Cutting planes from counting electrons and coupling spins: 9 electrons in 8 orbitals of Cu(CO)H⁺ with its C–O bond stretched to 2.55 Å

Cu(CO)H⁺, linear at the metal, with its C–O bond stretched from 1.15 to 2.55 Å. It lies along z. Bond lengths in Å: Cu–C 1.75; Cu–H 1.51. We keep 9 electrons in 8 delocalized ROHF/def2-SVP orbitals of the doublet, named by their main parts, and freeze the other 34. Filled in the mean field: 1 = sp(C) + σ(Cu–C), 2 = sp(C) − σ(Cu–C), 3 = px(O), 4 = py(O). Half filled: 5 = σ(Cu–H). Empty: 6 = px(C), 7 = py(C), 8 = pz(O).

H = Σ h_pq E_pq + ½ Σ (pq|rs)(E_pq E_rs − δ_qr E_ps), where E_pq = a_p†a_q + b_p†b_q, and a and b annihilate up and down electrons. Our bounds are for this finite model, defined by these rounded integrals, with h_pq = h_qp, (pq|rs) = (qp|rs) = (rs|pq) and all others zero. Repulsion integrals under 3 were replaced by their mean field. All energies are in millihartree.
h11 = −3514, h22 = −3318, h33 = −3813, h44 = −3813, h55 = −1917, h66 = −3177, h77 = −3177, h88 = −3851, h12 = −119, h15 = 37, h18 = −10, h25 = −90, h28 = 79, h36 = 35, h47 = 35, h58 = 4
(11|11) = 585, (11|22) = 520, (11|33) = 187, (11|44) = 187, (11|55) = 191, (11|66) = 554, (11|77) = 554, (11|88) = 204, (22|22) = 570, (22|33) = 232, (22|44) = 232, (22|55) = 172, (22|66) = 520, (22|77) = 520, (22|88) = 257, (33|33) = 800, (33|44) = 720, (33|55) = 95, (33|66) = 199, (33|77) = 198, (33|88) = 717, (44|44) = 800, (44|55) = 95, (44|66) = 198, (44|77) = 199, (44|88) = 717, (55|55) = 599, (55|66) = 180, (55|77) = 180, (55|88) = 97, (66|66) = 596, (66|77) = 537, (66|88) = 217, (77|77) = 596, (77|88) = 217, (88|88) = 793
(12|12) = 94, (16|16) = 104, (17|17) = 104, (18|18) = 3, (25|25) = 3, (26|26) = 35, (27|27) = 35, (28|28) = 21, (34|34) = 40, (38|38) = 40, (48|48) = 40, (67|67) = 30
(11|12) = −35, (11|15) = −17, (11|18) = 7, (11|25) = 26, (11|28) = 55, (11|36) = 12, (11|47) = 12, (11|58) = 4, (22|12) = 47, (22|15) = −9, (22|18) = 17, (22|25) = 28, (22|28) = 55, (22|36) = 10, (22|47) = 10, (22|58) = 4, (33|12) = 34, (33|18) = −7, (33|25) = 8, (33|28) = −63, (33|36) = −29, (33|47) = −25, (33|58) = −4, (44|12) = 34, (44|18) = −7, (44|25) = 8, (44|28) = −63, (44|36) = −25, (44|47) = −29, (44|58) = −4, (55|12) = −28, (55|15) = −3, (55|25) = −14, (55|28) = 11, (55|36) = 3, (55|47) = 3, (66|12) = 18, (66|15) = −12, (66|18) = 16, (66|25) = 25, (66|28) = 55, (66|36) = 14, (66|47) = 12, (66|58) = 4, (77|12) = 18, (77|15) = −12, (77|18) = 16, (77|25) = 25, (77|28) = 55, (77|36) = 12, (77|47) = 14, (77|58) = 4, (88|12) = 39, (88|18) = −8, (88|25) = 9, (88|28) = −69, (88|36) = −24, (88|47) = −24, (88|58) = −4
(12|15) = 8, (12|18) = 14, (12|28) = 3, (13|16) = 4, (14|17) = 4, (16|26) = 25, (16|68) = 8, (17|27) = 25, (17|78) = 8, (18|28) = 5, (23|38) = −5, (24|48) = −5, (25|28) = 4, (26|68) = 7, (27|78) = 7, (28|36) = 5, (28|47) = 5

How far can a lower bound on the energy E of the lowest doublet be raised by linear inequalities that can be derived by hand, with no new matrix conditions? The variational 2-RDM (two-electron reduced density matrix) lower bound, or bootstrap, is a semidefinite program. Its unknowns are the one- and two-body moments (expectation values), and it minimizes ⟨H⟩ under conditions that the true state meets. The moments that it finds, the minimizer, need not be those of any state. They can be taken real, and averaged over spin rotations and the changes of orbitals' signs that leave H unchanged. For an open shell, averaging over rotations makes the program smaller but the bound weaker. We start with the sum rules ⟨N⟩ = 9, ⟨E_pq N⟩ = 9⟨E_pq⟩ and ⟨S²⟩ = ¾, and with ⟨O†O⟩ ≥ 0 for every O that removes two electrons (the P condition), adds two (Q) or moves one (G). At each step we try several further conditions, and keep the cheapest that gains at least two thirds as much as the best.

For orbital 1, say, n1 = E11, m1 = 2 − n1, q1 = n1 − 1, S1 is its spin, and z1 and s1 project on zero and single occupation. A configuration lists the number of electrons in each orbital. The upper bound comes from a trial state, here the lowest doublet eigenvector, at −19097.806. Its main configurations, with their weights rounded down, are 21121101 42.2%, 21211011 42.2%, 22121100 5.0%, 22211010 5.0%, 21221001 1.2%, 22221000 0.91%. Numbers are computed in floating point unless they are called proved. Proved bounds are rounded outwards. Unproved energies and gains can be off by 1 in their last digit, as we round them so that they add up. Working uses the printed numbers, an expectation value given without working uses the unrounded moments, and a 0 may be a small number rounded.

Step 1. P, Q and G give −19126.227, which leaves a gap of 28.421. We show a few of the moments, rounded, in units of 10⁻³. We mostly pick ones that differ a lot from the trial state's, or that a test below depends on.
moment | meaning | trial state | minimizer
m3 | holes in px(O) | 493 | 606
m4 | holes in py(O) | 493 | 606
z1 | orbital 1 empty | 13 | 38
S1·S2 | spin correlation of orbital 1 and orbital 2 | 0 | 16
S2·S5 | spin correlation of orbital 2 and σ(Cu–H) | −24 | −327
S3·S5 | spin correlation of px(O) and σ(Cu–H) | 13 | −79
E61² | a pair from orbital 1 to px(C) | −115 | −187
Against the trial state, the minimizer changes the terms of H that move no electrons by +19.29. Among the others, it saves most on moving a pair from orbital 1 to px(C) (−7.49), then a pair from orbital 1 to py(C) (−7.49), then an electron from orbital 2 to σ(Cu–H) (−7.19).

To find the numbered tests, we scan thousands of simple inequalities at the minimizer, and pick a few that it breaks, favouring short ones with a large estimated gain.

(1) W = S1·S5 − 3 S1·S2 vanishes unless orbital 1 has an unpaired electron. If only orbital 5 has one too, W ≥ −¾, and if only 2 has, W ≥ −¾. If both have, W is −½ in the quartet and ½ ± ½√13 in the doublets. So, rounding down, W ≥ −(11/8) s1.
⟨(11/8) s1 + S1·S5 − 3 S1·S2⟩ = (11/8)(14) + (−34) − 3(16) ≈ −63, which is impossible. The trial state gives 8.5.

(2) The spin of orbital 2 can couple to orbital 1 only while that holds one electron, and S1·S2 is −¾ in a singlet and ¼ in a triplet. So S1·S2 ≤ ¼ s1.
⟨¼ s1 − S1·S2⟩ = ¼(14) − 16 = −12.5, which is impossible. The trial state gives 1.7.

(3) X = m3 + m4 − q8 − 1, or 4 less the electrons in px(O), py(O) and pz(O), takes integer values, so X² ≥ X.
⟨X⟩ = ⟨m3 + m4 − q8 − 1⟩ = 606 + 606 − 6 − 1000 = 206
⟨X²⟩ = ⟨2 − m3 − m4 + 2 q8 + 2 z3 + 2 z4 − s8 + 2 m3m4 − 2 m3q8 − 2 m4q8⟩ = 2000 − 606 − 606 + 2(6) + 2(1) + 2(1) − 859 + 2(177) − 2(36) − 2(36) = 155
⟨½X(X − 1)⟩ = ½(155) − ½(206) = −25.5, which is impossible. The trial state gives 14.5. Mixing in 25.5/40 ≈ 64% of the trial state would repair it, so alone it can close at most that much of the gap.

A condition's cost is its number of Lagrange multipliers: one for an equation or inequality, and r(r + 1)/2 for each spin block with r rows, which makes 6304 for P, Q and G. Its gain is the rise in the bound when we add it and solve again.
condition | cost | gain
(1) alone | 1 | 1.058
(2) alone | 1 | 1.158
(3) alone | 1 | 1.054
(2) for every choice of orbitals | 56 | 1.463
(3) for every choice of orbitals | 56 | 1.952
(1) for every choice of orbitals | 336 | 1.387
We keep (3) for every choice of orbitals, and the gap falls to 26.469.

Step 2.
moment | meaning | trial state | minimizer
z1 | orbital 1 empty | 13 | 39
S2·S5 | spin correlation of orbital 2 and σ(Cu–H) | −24 | −230
S3·S5 | spin correlation of px(O) and σ(Cu–H) | 13 | −83
E82 | an electron from orbital 2 to pz(O) | −347 | −406
E52² | a pair from orbital 2 to σ(Cu–H) | −1 | −12

(4) An orbital that is empty or doubly occupied acts as a spin ½ (Anderson's pseudospin), which adding a pair flips. W = ¼[(n2 − 1)(n5 − 1) + (E25² + E52²)] is a product of the pseudospins of orbital 2 and σ(Cu–H). It is ¼ or −¾ if neither is singly occupied, and otherwise 0. So W ≥ −¾(1 − s5).
⟨¾(1 − s5) + W⟩ = ⟨¾ − ¾ s5 + ¼ q2q5 + ½ E52²⟩ = 750 − ¾(992) + ¼(−14) + ½(−12) = −3.5, which is impossible. The trial state gives 1.7. So alone it can close at most 3.5/5.2 ≈ 67% of the gap.

(5) An odd number of electrons in σ(Cu–H) leaves a net spin. With Y = q5 and T = 2 S1 + S5, Y + 2Tz is odd, so its square is at least 1, and averaging over rotations gives 3Y² + 4T² ≥ 3.
⟨Y²⟩ = ⟨1 − s5⟩ = 1000 − 992 = 8
⟨T²⟩ = ⟨3 s1 + ¾ s5 + 4 S1·S5⟩ = 3(14) + ¾(992) + 4(−37) = 638
⟨3Y² + 4T² − 3⟩ = 3(8) + 4(638) − 3000 = −424, which is impossible. The trial state gives 68.

(6) The spin of orbital 1 can't pair fully with σ(Cu–H) and pz(O) at once. They have spin j ≤ 1, and its product with a spin ½ is at least −(j + 1)/2. So S1·(S5 + S8) ≥ −s1.
⟨s1 + S1·S5 + S1·S8⟩ = 14 + (−37) + (−15) = −38, which is impossible. The trial state gives 3.4.

condition | cost | gain
(4) alone | 1 | 0.066
(5) alone | 1 | 0.190
(6) alone | 1 | 0.284
(4), (5) and (6) | 3 | 0.342
(4) for every choice of orbitals | 56 | 0.066
(5) for every choice of orbitals | 56 | 0.226
(2) for every choice of orbitals | 56 | 1.465
(6) for every choice of orbitals | 168 | 0.385
(1) for every choice of orbitals | 336 | 1.386
We keep (2) for every choice of orbitals, and the gap falls to 25.004.

Step 3.
moment | meaning | trial state | minimizer
z1 | orbital 1 empty | 13 | 30
S1·S5 | spin correlation of orbital 1 and σ(Cu–H) | 0 | −37
S2·S5 | spin correlation of orbital 2 and σ(Cu–H) | −24 | −197
E82 | an electron from orbital 2 to pz(O) | −347 | −408
E85² | a pair from σ(Cu–H) to pz(O) | 0 | 9

(7) While orbital 1 holds one electron, the other orbitals have spin 0 or 1, to make ½ in all. Then S1·S = ½(S² + S1² − (S − S1)²) is ¾ or −¼. So S1·S ≥ −¼ s1.
⟨S1·S⟩ = ⟨¾ s1 + S1·S2 + S1·S3 + S1·S4 + S1·S5 + S1·S6 + S1·S7 + S1·S8⟩ = ¾(18) + 4 + (−8) + (−8) + (−37) + 4 + 4 + (−9) = −36.5
⟨¼ s1 + S1·S⟩ = ¼(18) + (−36.5) = −32, which is impossible. The trial state gives 1.4.

(8) The spin of orbital 1 can't pair fully with px(O), σ(Cu–H) and pz(O) at once. They have spin j ≤ 3/2. So S1·(S3 + S5 + S8) ≥ −(5/4) s1.
⟨(5/4) s1 + S1·S3 + S1·S5 + S1·S8⟩ = (5/4)(18) + (−8) + (−37) + (−9) = −31.5, which is impossible. The trial state gives 3.5.

(9) W = ¼[(n5 − 1)(n8 − 1) + (E58² + E85²)] is a product of the pseudospins of σ(Cu–H) and pz(O). It is ¼ or −¾ if neither is singly occupied, and otherwise 0. So W ≤ ¼(1 − s5).
⟨¼(1 − s5) − W⟩ = ⟨¼ − ¼ s5 − ¼ q5q8 − ½ E85²⟩ = 250 − ¼(993) − ¼(2) − ½(9) = −3.25, which is impossible. The trial state gives 1. So alone it can close at most 3.25/4.25 ≈ 76% of the gap.

A triangle inequality says that the probabilities of an occupation pattern on three spin orbitals and of its opposite have a nonnegative sum.
condition | cost | gain
(7) alone | 1 | 0.126
(8) alone | 1 | 0.195
(9) alone | 1 | 0.069
(7) for every choice of orbitals | 8 | 0.126
(9) for every choice of orbitals | 56 | 0.069
(6) for every choice of orbitals | 168 | 0.304
(1) for every choice of orbitals | 336 | 0.302
all triangle inequalities | 1120 | 0.481
We keep all triangle inequalities, and the gap falls to 24.523.

One more scan finds no promising inequality that differs much from the earlier tests, so we stop.

Erdahl's T1 condition is ⟨O†O + OO†⟩ ≥ 0 for any sum O of products of three annihilators. The three-body terms cancel. T2 is like T1, but for products of a creator followed by two annihilators. T2′ extends T2 by letting each of its two squares add its own single annihilators, on any of the same orbitals, to O.
These three additions cost 1232, and close 14% of the gap. Leaving out each addition in turn would lose 1.583, 1.268 and 0.481. For comparison, P, Q and G would leave 20.838 with all of T1 at a cost of 15792, or 10.809 with all of T2′ at a cost of 164856. On top of all of T2′, our inequalities would still gain 2.319, so it doesn't imply them all.

For the member of the multiplet with Sz = S, which S₊ annihilates, instead of the average over rotations, P, Q and G alone would cost 18200 and leave an energy gap of 26.149.

For the conditions that we kept, the Lagrange multipliers write H as a constant plus terms with nonnegative expectation values (a sum-of-squares certificate, too long to print). Rounding them and the trial state, checking in exact arithmetic and rounding the result outwards proves −19122.330 ≤ E ≤ −19097.806.
Evaluating the certificate in the trial state shows where the remaining gap is, rounded so as to add up: 2.055 in P, 4.850 in Q, 15.772 in G, 1.245 in (3) for every choice of orbitals, 0.362 in (2) for every choice of orbitals and 0.239 in all triangle inequalities.